Ising model on the fcc lattice, with J₁, W and h

The infinite fcc lattice consists of the integer points (x, y, z) with x + y + z even, with metric R² = x² + y² + z². Each site has a spin σ = ±1, and H = Σ J σᵢσⱼ + Σ W σᵢσⱼσₖ − Σ h σᵢ, counting each pair once, with couplings labelled by symmetry class. W acts on every image of the right triangle (0,0,0), (2,0,0), (1,1,0) (12 per site).

class | R² | example | pairs per site
1 | 2 | (0,0,0) to (1,1,0) | 6

Bound the ground-state energy per site, E₀, for (J₁, W, h) = (8, 1, 80), (5, 1, 24), (3, 1, 13), (4, 1, 38) and (6, −2, 1).

With spatial averages M = ⟨σ⟩, C = ⟨σᵢσⱼ⟩ and T = ⟨σᵢσⱼσₖ⟩, the energy per site is E = 6J₁C₁ + 12WT − hM. An inequality that holds in every state of a small cluster can be averaged over all the cluster's symmetry images. That makes it a linear constraint on these moments in any configuration, periodic or not. Below, a, b, c, … are the values on a cluster's sites, in order, and brackets give the classes of their pairs. Each step adds a constraint that the last optimum violates, and minimizes E again. The steps were picked from a wider search, with the final certificate known.

For (8, 1, 80), E = −80M + 48C₁ + 12T. Term by term, E ≥ −140 at the moments (M, C₁, T) = (1, −1, −1).
On the pair a (0,0,0), b (1,1,0) [in class 1], L₁ = ⟨(1−a)(1−b)⟩ = 1 − 2M + C₁ ≥ 0. It was −2 at the last optimum; now linear programming gives E ≥ −60 at (0, −1, −1).
On the equilateral triangle a (0,0,0), b (1,1,0), c (1,0,1) [all pairs in class 1], ⟨(a+b+c)²⟩ = 3 + 6C₁ ≥ 1, as the sum is odd, so L₂ = 1 + 3C₁ ≥ 0. It was −2; now E ≥ −164/3 at (1/3, −1/3, −1).
On the regular tetrahedron a (0,0,0), b (1,1,0), c (1,0,1), d (0,1,1) [all pairs in class 1], ⟨(a+b+c+d−1)²⟩ = 5 − 8M + 12C₁ ≥ 1, so L₃ = 1 − 2M + 3C₁ ≥ 0. It was −2/3; now E ≥ −52 at (1/2, 0, −1).
On (0,0,0), (2,0,0), (1,1,0), add these lines, whose means follow the arrows:
  −(a + b) → −2M
  −(ac + bc) → −2C₁
  2abc → 2T
Over 2³ states the least sum is −2, so L₄ = 1 − M − C₁ + T ≥ 0. It was −1/2; now E ≥ −46 at (1/2, 0, −1/2).
On a (1,−1,0), b (0,0,0), c (2,0,0), d (1,1,0), e (1,0,1), add:
  −3(a + b + c + d) − 4e → −16M
  2(ab + ac + ae + bd + be + cd + ce + de) → 16C₁
  2(ade + bce) + abc + abd + acd + bcd → 8T
Over 2⁵ states the least sum is −8, so L₅ = 1 − 2M + 2C₁ + T ≥ 0. It was −1/2; now E ≥ −204/5 at (3/5, 1/5, −1/5).
On the regular octahedron a (1,0,−1), b (1,−1,0), c (0,0,0), d (2,0,0), e (1,1,0), f (1,0,1), add:
  −6(a + b + c + d + e + f) → −36M
  2(ab + ac + ad + ae + bc + bd + bf + ce + cf + de + df + ef) → 24C₁
  abe + abf + acd + acf + adf + aef + bcd + bce + bde + bef + cde + cdf → 12T
Over 2⁶ states the least sum is −16, so L₆ = 4 − 9M + 6C₁ + 3T ≥ 0. It was −4/5; now E ≥ −38 at (1/2, 0, 1/6).
The certificate is E + 38 = 21L₁ + L₃ + 4L₆, in which no term is negative. From above, a search of periodic cells suggests σ = −1 only where 2x + z ≡ 0 mod 4 (4-site cell, D0₂₂ order). Per cell 12 of 24 pairs are antiparallel, which matches the optimum, so E₀ = −38.
Relative to the ordering energy (a uniformly random configuration’s energy minus this one’s), 38, the gap went 268%, 58%, 44%, 37%, 21%, 7.4%, 0, and dropping one constraint reopens it to 37% (L₁), 1.8% (L₃) or 7.4% (L₆). The simpler choice of σ = −1 only where x − z ≡ 0 mod 3 (3-site cell) has moments (1/3, −1/9, −1/9), so the certificate's nonzero term is L₁ = 2/9, and it lies 21·(2/9) = 14/3 above the lower bound.

For (5, 1, 24), E = −24M + 30C₁ + 12T. With L₁ to L₆, E ≥ −14 at (0, −1/3, −1/3).
On the sites of L₆, add:
  −2(a + b + c + d + e + f) → −12M
  2(ab + ac + ad + ae + bc + bd + bf + ce + cf + de + df + ef) → 24C₁
  abe + abf + acd + acf + adf + aef + bcd + bce + bde + bef + cde + cdf → 12T
Over 2⁶ states the least sum is −8, so L₇ = 2 − 3M + 6C₁ + 3T ≥ 0. It was −1; now E ≥ −38/3 at (1/3, −1/9, −1/9).
The certificate is E + 38/3 = 2L₃ + (4/3)L₆ + (8/3)L₇. Take σ = −1 only where x − z ≡ 0 mod 3 (3-site cell). Per cell 10 of 18 pairs are antiparallel, which matches the optimum, so E₀ = −38/3.
Relative to the ordering energy, 38/3, the gap went 11%, 0, and dropping one constraint reopens it to 11% (L₃) or 11% (L₇). Dropping just L₆ costs nothing. For general couplings the multipliers are 2J₁ − 8W on L₃, (4W + h − 4J₁)/6 on L₆ and (4J₁ + 20W − h)/6 on L₇. Varying h alone, the proof holds for 16 ≤ h ≤ 40. Below 16 the structure is beaten by σ = −1 only where y ≡ 0 mod 2 (2-site cell, L1₀ order), with moments (0, −1/3, 0). Above 40 it is beaten by σ = −1 only where 2x + z ≡ 0 mod 4 (4-site cell, D0₂₂ order), with moments (1/2, 0, 1/6).

For (3, 1, 13), E = −13M + 18C₁ + 12T. With L₁ to L₇, E ≥ −9 at (1/3, 1/9, −5/9).
On the sites of L₅, add:
  −(a + b + c + d) → −4M
  2(ade + bce) + abc + abd + acd + bcd → 8T
Over 2⁵ states the least sum is −4, so L₈ = 1 − M + 2T ≥ 0. It was −4/9; now E ≥ −25/3 at (1/3, 0, −1/3).
The certificate is E + 25/3 = (5/12)L₆ + (31/12)L₇ + (3/2)L₈. Take σ = −1 only where 3x + 5y − z ≡ 0, 4 mod 12 (6-site cell). Per cell 18 of 36 pairs are antiparallel, which matches the optimum, so E₀ = −25/3.
Relative to the ordering energy, 25/3, the gap went 8.0%, 0, and dropping one constraint reopens it to 35% (L₇) or 8.0% (L₈). Dropping just L₆ costs nothing. As C₁ = −(1/24)L₆ + (5/24)L₇ − (1/4)L₈, any configuration within ε of E₀ has −(1/6)ε ≤ C₁ ≤ (5/62)ε.

For (4, 1, 38), E = −38M + 24C₁ + 12T. With L₁ to L₈, E ≥ −52/3 at (2/3, 1/3, 0).
The certificate is E + 52/3 = (3/2)L₁ + (1/2)L₄ + (23/6)L₆. Take σ = −1 only where 3x + 5y − z ≡ 0 mod 12 (6-site cell). Per cell 12 of 36 pairs are antiparallel, which matches the optimum, so E₀ = −52/3.
Relative to the ordering energy, 52/3, dropping one constraint reopens the gap to 3.8% (L₁), 1.3% (L₄) or 18% (L₆). The simpler choice of σ = −1 only where 2x + z ≡ 0 mod 4 (4-site cell, D0₂₂ order) has moments (1/2, 0, 1/6), so the certificate's nonzero term is L₄ = 2/3, and it lies (1/2)·(2/3) = 1/3 above the lower bound.

For (6, −2, 1), E = −M + 36C₁ − 24T. With L₁ to L₈, E ≥ −36 at (0, −1/3, 1).
On the sites of L₄, add:
  −(a + b) → −2M
  ac + bc → 2C₁
  −2abc → −2T
Over 2³ states the least sum is −2, so L₉ = 1 − M + C₁ − T ≥ 0. It was −1/3; now E ≥ −107/3 at (−1/3, −1/3, 1).
On the sites of L₃, ⟨(a+b+c+d+1)²⟩ = 5 + 8M + 12C₁ ≥ 1, so L₁₀ = 1 + 2M + 3C₁ ≥ 0. It was −2/3; now E ≥ −31 at (−1/5, −1/5, 1).
On a (1,0,−1), b (0,1,−1), c (−1,−1,0), d (1,−1,0), e (0,0,0), f (2,0,0), g (−1,1,0), k (1,1,0), l (0,2,0), m (0,−1,1), o (−1,0,1), p (1,0,1), r (0,1,1), s (0,0,2), add:
  4e + a + b + m + o − 2(k + p + r) → 2M
  3(em + eo) + 2(ad + ae + be + bg + ce + de + dp + eg + gr + kp + kr + mo + mp + or + pr) + ab + af + ak + bk + bl + cm + co + df + dm + fk + fp + gl + go + kl + lr + ms + os + ps + rs → 55C₁
  −(adk + adp + aef + akp + bel + bgk + bgr + bkr + cde + cdm + ceg + cgo + def + dkp + efk + efp + egl + ekl + elr + ems + eos + eps + ers + gkr + mop + mor + mpr + opr) − 2(aep + ber + dek + egk + emr + eop) → −40T
Over 2¹⁴ states the least sum is −19, so L₁₁ = 19 + 2M + 55C₁ − 40T ≥ 0. It was −162/5; now E ≥ −25/2 at (1/2, 0, 1/2).
The certificate is E + 25/2 = (3/20)L₁ + (19/20)L₃ + (3/5)L₁₁. Take σ = −1 only at (0,0,0), with periods (2,0,0), (0,2,0), (0,0,2) (4-site cell, L1₂ order). Per cell 12 of 24 pairs are antiparallel, which matches the optimum, so E₀ = −25/2.
Relative to the ordering energy, 25/2, the gap went 188%, 185%, 148%, 0, and dropping one constraint reopens it to 2.9% (L₃) or 148% (L₁₁). Dropping just L₁ costs nothing. As M = 1/2 − (3/4)L₁ + (1/4)L₃, any configuration within ε of E₀ has 1/2 − 5ε ≤ M ≤ 1/2 + (5/19)ε.

The searches whose results were kept took 2 s.